Anticommuting sets for a compass model in a field on an open chain of six sites

Each site has a spin ½ with Pauli matrices X, Y, Z, and a string is a product of these. Enclose the lowest eigenvalue E₀ of
  (a) H = −2Z₁Z₂ − 2X₂X₃ − 2Z₃Z₄ − 2Y₄Y₅ − 2X₅X₆ − Y₁ − Y₂ − Y₃ − Y₄ − Y₅ − Y₆
  (b) H = 2Z₁Z₂ + 2X₂X₃ + Z₃Z₄ + 2X₄X₅ + 2Z₅Z₆ − 2Y₁ − Y₂ − 2Y₃ − 2Y₄ − Y₅ − 2Y₆

Bounds are rounded outwards (lower ones down, upper ones up). Percentages come from the rounded numbers as printed.

(a) Giving each term its own lowest eigenvalue, E₀ ≥ −16. These terms anticommute:
  Z₁Z₂ with X₂X₃, Y₁, Y₂
  X₂X₃ with Z₃Z₄, Y₂, Y₃
  Z₃Z₄ with Y₄Y₅, Y₃, Y₄
  Y₄Y₅ with X₅X₆
  X₅X₆ with Y₅, Y₆
A sum Σ aP of mutually anticommuting strings squares to Σ a², so it is at least −√(Σ a²). Splitting the terms into such groups,
  −2Z₁Z₂ − Y₂ ≥ −√(4 + 1) = −√5
  −2X₂X₃ − Y₃ − 2Z₃Z₄ ≥ −√(4 + 1 + 4) = −3
  −2Y₄Y₅ − 2X₅X₆ ≥ −√(4 + 4) = −2√2
  −Y₁ − Y₄ − Y₅ − Y₆ ≥ −4 (term by term)
and E₀ ≥ −7 − 2√2 − √5 ≥ −12.0645.

Putting a = ⟨P⟩ gives Σ⟨P⟩² ≤ 1 on any such set. These inequalities can be added with weights, even where the sets overlap. The weighted sets
  2 × {Z₁Z₂, Y₁}
  3 × {Z₁Z₂, X₂X₃, Y₂}
  3 × {X₂X₃, Z₃Z₄, Y₃}
  2 × {Z₃Z₄, Y₄}
  2 × {Z₃Z₄, Y₄Y₅}
  2 × {Y₄Y₅, X₅X₆}
  2 × {X₅X₆, Y₅}
  2 × {X₅X₆, Y₆}
add up to 5⟨Z₁Z₂⟩² + 6⟨X₂X₃⟩² + 7⟨Z₃Z₄⟩² + 4⟨Y₄Y₅⟩² + 6⟨X₅X₆⟩² + 2⟨Y₁⟩² + 3⟨Y₂⟩² + 3⟨Y₃⟩² + 2⟨Y₄⟩² + 2⟨Y₅⟩² + 2⟨Y₆⟩² ≤ 18. By Cauchy–Schwarz, with each squared coupling divided by its coefficient in that sum,
  ⟨H⟩² ≤ 18·(4/5 + 4/6 + 4/7 + 4/4 + 4/6 + 1/2 + 1/3 + 1/3 + 1/2 + 1/2 + 1/2) = 4014/35,
so E₀ ≥ −10.7092.

For an upper bound, start from the state with Y₁ = Y₂ = Y₃ = Y₄ = Y₅ = Y₆ = 1. With c = cos θ and s = sin θ, U = exp(iθG/2) has U†PU = cP + i·sPG if P anticommutes with G. Apply U in turn for
  G = X₂Z₃, c₁ = 21/29, s₁ = 20/29
  G = X₁Z₂, c₂ = 4/5, s₂ = −3/5
  G = X₅Z₆, c₃ = 15/17, s₃ = 8/17
  G = Z₃X₄, c₄ = 12/13, s₄ = −5/13
Only products of the fixed strings have nonzero means in the starting state, so ⟨Z₁Z₂⟩ = −s₂ = 3/5, ⟨X₂X₃⟩ = s₁c₂c₄ = 192/377, ⟨Z₃Z₄⟩ = −s₄ = 5/13, ⟨Y₄Y₅⟩ = c₃c₄ = 180/221, ⟨X₅X₆⟩ = s₃ = 8/17, ⟨Y₁⟩ = c₂ = 4/5, ⟨Y₂⟩ = c₁c₂ = 84/145, ⟨Y₃⟩ = c₁c₄ = 252/377, ⟨Y₄⟩ = c₄ = 12/13, ⟨Y₅⟩ = ⟨Y₆⟩ = c₃ = 15/17. This gives ⟨H⟩ = −2·(3/5) − 2·(192/377) − 2·(5/13) − 2·(180/221) − 2·(8/17) − 4/5 − 84/145 − 252/377 − 12/13 − 15/17 − 15/17 ≤ −10.2934.

Hence −10.7092 ≤ E₀ ≤ −10.2934, a gap of 4.0% of the trial energy's depth below the spectrum's mean (at 0). Numerically (uncertified) E₀ ≈ −10.3778, so the lower bound has 80% of the slack. In the numerical ground state the sets have Σ⟨P⟩² ≈ 0.96, 0.98, 0.96, 0.98, 0.83, 0.88, 0.99, 0.99. Equality in the bound would need, among other things, ⟨X₅X₆⟩ ≈ 0.56, ⟨Z₁Z₂⟩ ≈ 0.67 and ⟨Z₃Z₄⟩ ≈ 0.48, where that state has 0.48, 0.60 and 0.42.

(b) Term by term, E₀ ≥ −19. These terms anticommute:
  Z₁Z₂ with X₂X₃, Y₁, Y₂
  X₂X₃ with Z₃Z₄, Y₂, Y₃
  Z₃Z₄ with X₄X₅, Y₃, Y₄
  X₄X₅ with Z₅Z₆, Y₄, Y₅
  Z₅Z₆ with Y₅, Y₆
Grouping the terms,
  −2Y₁ + 2Z₁Z₂ ≥ −√(4 + 4) = −2√2
  2X₂X₃ − 2Y₃ ≥ −√(4 + 4) = −2√2
  Z₃Z₄ − 2Y₄ + 2X₄X₅ ≥ −√(1 + 4 + 4) = −3
  2Z₅Z₆ − 2Y₆ ≥ −√(4 + 4) = −2√2
  −Y₂ − Y₅ ≥ −2 (term by term)
and E₀ ≥ −5 − 6√2 ≥ −13.4853.

The weighted sets
  3 × {Z₁Z₂, Y₁}
  2 × {Z₁Z₂, X₂X₃, Y₂}
  3 × {X₂X₃, Z₃Z₄, Y₃}
  3 × {Z₃Z₄, X₄X₅, Y₄}
  2 × {X₄X₅, Z₅Z₆, Y₅}
  3 × {Z₅Z₆, Y₆}
add up to 5⟨Z₁Z₂⟩² + 5⟨X₂X₃⟩² + 6⟨Z₃Z₄⟩² + 5⟨X₄X₅⟩² + 5⟨Z₅Z₆⟩² + 3⟨Y₁⟩² + 2⟨Y₂⟩² + 3⟨Y₃⟩² + 3⟨Y₄⟩² + 2⟨Y₅⟩² + 3⟨Y₆⟩² ≤ 16. By Cauchy–Schwarz,
  ⟨H⟩² ≤ 16·(4/5 + 4/5 + 1/6 + 4/5 + 4/5 + 4/3 + 1/2 + 4/3 + 4/3 + 1/2 + 4/3) = 776/5,
so E₀ ≥ −12.4580.

For an upper bound, take these blocks side by side (unnormalized, with Z = 1 on ↑):
  2|↑↑↑⟩ + i|↑↑↓⟩ + 2i|↑↓↑⟩ − 3|↑↓↓⟩ + 3i|↓↑↑⟩ − 2|↓↑↓⟩ − |↓↓↑⟩ − 2i|↓↓↓⟩ on sites 1, 2 and 3, with ⟨Y₁⟩ = ⟨Y₃⟩ = 8/9, ⟨Y₂⟩ = 7/9, ⟨Z₃⟩ = 0, ⟨Z₁Z₂⟩ = ⟨X₂X₃⟩ = −4/9
  2|↑↑↑⟩ + 3i|↑↑↓⟩ + 2i|↑↓↑⟩ − |↑↓↓⟩ + i|↓↑↑⟩ − 2|↓↑↓⟩ − 3|↓↓↑⟩ − 2i|↓↓↓⟩ on sites 4, 5 and 6, with ⟨Y₄⟩ = ⟨Y₆⟩ = 8/9, ⟨Z₄⟩ = 0, ⟨Y₅⟩ = 7/9, ⟨X₄X₅⟩ = ⟨Z₅Z₆⟩ = −4/9
A term's mean is the product of its parts' means in the blocks. This gives ⟨H⟩ = 2·(−4/9) + 2·(−4/9) + 2·(−4/9) + 2·(−4/9) − 2·(8/9) − 7/9 − 2·(8/9) − 2·(8/9) − 7/9 − 2·(8/9) = −110/9 ≤ −12.2222.

Hence −12.4580 ≤ E₀ ≤ −12.2222, a gap of 1.9% of the trial energy's depth below the spectrum's mean (at 0). Numerically E₀ ≈ −12.3436, so the upper bound has 51% of the slack. In the ground state the sets have Σ⟨P⟩² ≈ 0.98, 1.00, 0.98, 0.98, 1.00, 0.98. Equality in the bound would need, among other things, ⟨X₂X₃⟩ ≈ −0.51, ⟨X₄X₅⟩ ≈ −0.51 and ⟨Z₁Z₂⟩ ≈ −0.51, where that state has −0.48, −0.48 and −0.49.